Bazley's bounds for two electrons on a sphere around a magnetic monopole

Two electrons on a sphere that is pierced evenly by four flux quanta have H = ½(π₁² + π₂²) + V, with V = 1/r along the chord r, for unit radius. For a radius of 1 bohr the energy is E hartree. The π are kinetic momenta, every Landau level is kept, and there is no Zeeman term. E is the second level with total angular momentum 0, whose states are spatially symmetric.

Bounds are rounded outwards (lower ones down, upper ones up). Gaps come from the printed numbers.

Write the state as f(r) times the free state in the lowest Landau level. On f, H = 2 + K + V, and means ⟨…⟩ have the weight r⁹ on [0, 2]. Here Krᵏ = ¼k(k + 10) rᵏ − k(k + 8) rᵏ⁻², so Kr² = −20 + 6r² and Kr⁴ = −48r² + 14r⁴. ⟨Krᵏ⟩ = 0 and ⟨r⟩ = 20/11 give ⟨r⁻¹⟩ = 5/9, ⟨r²⟩ = 10/3, ⟨r³⟩ = 80/13, ⟨r⁴⟩ = 80/7, ⟨r⁵⟩ = 64/3, ⟨r⁶⟩ = 40, ⟨r⁷⟩ = 1280/17, ⟨r⁸⟩ = 1280/9 and ⟨r⁹⟩ = 5120/19.

K has eigenfunctions f₀ = 1, f₁ = 1 − (3/10)r² and f₂ = 1 − (7/10)r² + (7/60)r⁴, at 0, 6 and 14, and ⟨f₁²⟩ = ⟨1 − (3/5)r² + (9/100)r⁴⟩ = 1 − 2 + 36/35 = 1/35 and ⟨f₂²⟩ = ⟨1 − (7/5)r² + (217/300)r⁴ − (49/300)r⁶ + (49/3600)r⁸⟩ = 1 − 14/3 + 124/15 − 98/15 + 784/405 = 1/405. If P projects on the first n, Schwarz's inequality gives Bazley's V ≥ P(PV⁻¹P)⁻¹P. K plus this smaller operator is an n × n matrix with all other levels untouched, so its levels are lower bounds. V⁻¹ = r needs
⟨f₀|r|f₀⟩ = ⟨r⟩ = 20/11
⟨f₀|r|f₁⟩ = ⟨r − (3/10)r³⟩ = 20/11 − 24/13 = −4/143
⟨f₁|r|f₁⟩ = ⟨r − (3/5)r³ + (9/100)r⁵⟩ = 20/11 − 48/13 + 48/25 = 164/3575
⟨f₀|r|f₂⟩ = ⟨r − (7/10)r³ + (7/60)r⁵⟩ = 20/11 − 56/13 + 112/45 = −4/6435
⟨f₁|r|f₂⟩ = ⟨r − r³ + (49/150)r⁵ − (7/200)r⁷⟩ = 20/11 − 80/13 + 1568/225 − 224/85 = −1132/546975
⟨f₂|r|f₂⟩ = ⟨r − (7/5)r³ + (217/300)r⁵ − (49/300)r⁷ + (49/3600)r⁹⟩ = 20/11 − 112/13 + 3472/225 − 3136/255 + 3136/855 = 12836/3464175.
Normalized, V⁻¹ ≈ [[1.818, −0.1655, −0.01251], [−0.1655, 1.606, −0.2464], [−0.01251, −0.2464, 1.501]], which is inverted before rounding.
For n = 2, inverting and adding K gives [[0.5552, 0.0572], [0.0572, 6.6287]], with second eigenvalue 3.59195 + √(3.03675² + 0.0572²) ≈ 6.629 < 14, so E − 2 ≥ 6.629.
For n = 3, inverting and adding K gives [[0.556, 0.059, 0.014], [0.059, 6.645, 0.106], [0.014, 0.106, 14.684]], with second eigenvalue 6.644 < 24, so E − 2 ≥ 6.644.

From above, ⟨1/r − (3/10)r⟩ = 5/9 − 6/11 = 1/99 and ⟨1/r − (3/5)r + (9/100)r³⟩ = 5/9 − 12/11 + 36/65 = 119/6435 give the Ritz matrix [[0.556, 0.060], [0.060, 6.647]], with second eigenvalue 3.6015 + √(3.0455² + 0.060²) ≈ 6.648. Here are the bounds on E − 2, with gaps relative to V's shift of this level, about 0.646.
n | lower | upper | gap
2 | 6.629 | 6.648 | 2.9%
3 | 6.6444 | 6.6462 | 0.28%
4 | 6.64582 | 6.64613 | 0.048%
8 | 6.6461096 | 6.6461123 | 0.00042%
16 | 6.646112218 | 6.646112232 | 2.2×10⁻⁶%
32 | 6.64611223120 | 6.64611223126 | 9.3×10⁻⁹%
Even functions miss the cusp f′(0)/f(0) = 1/9. Altogether 8.64611223120 ≤ E ≤ 8.64611223126.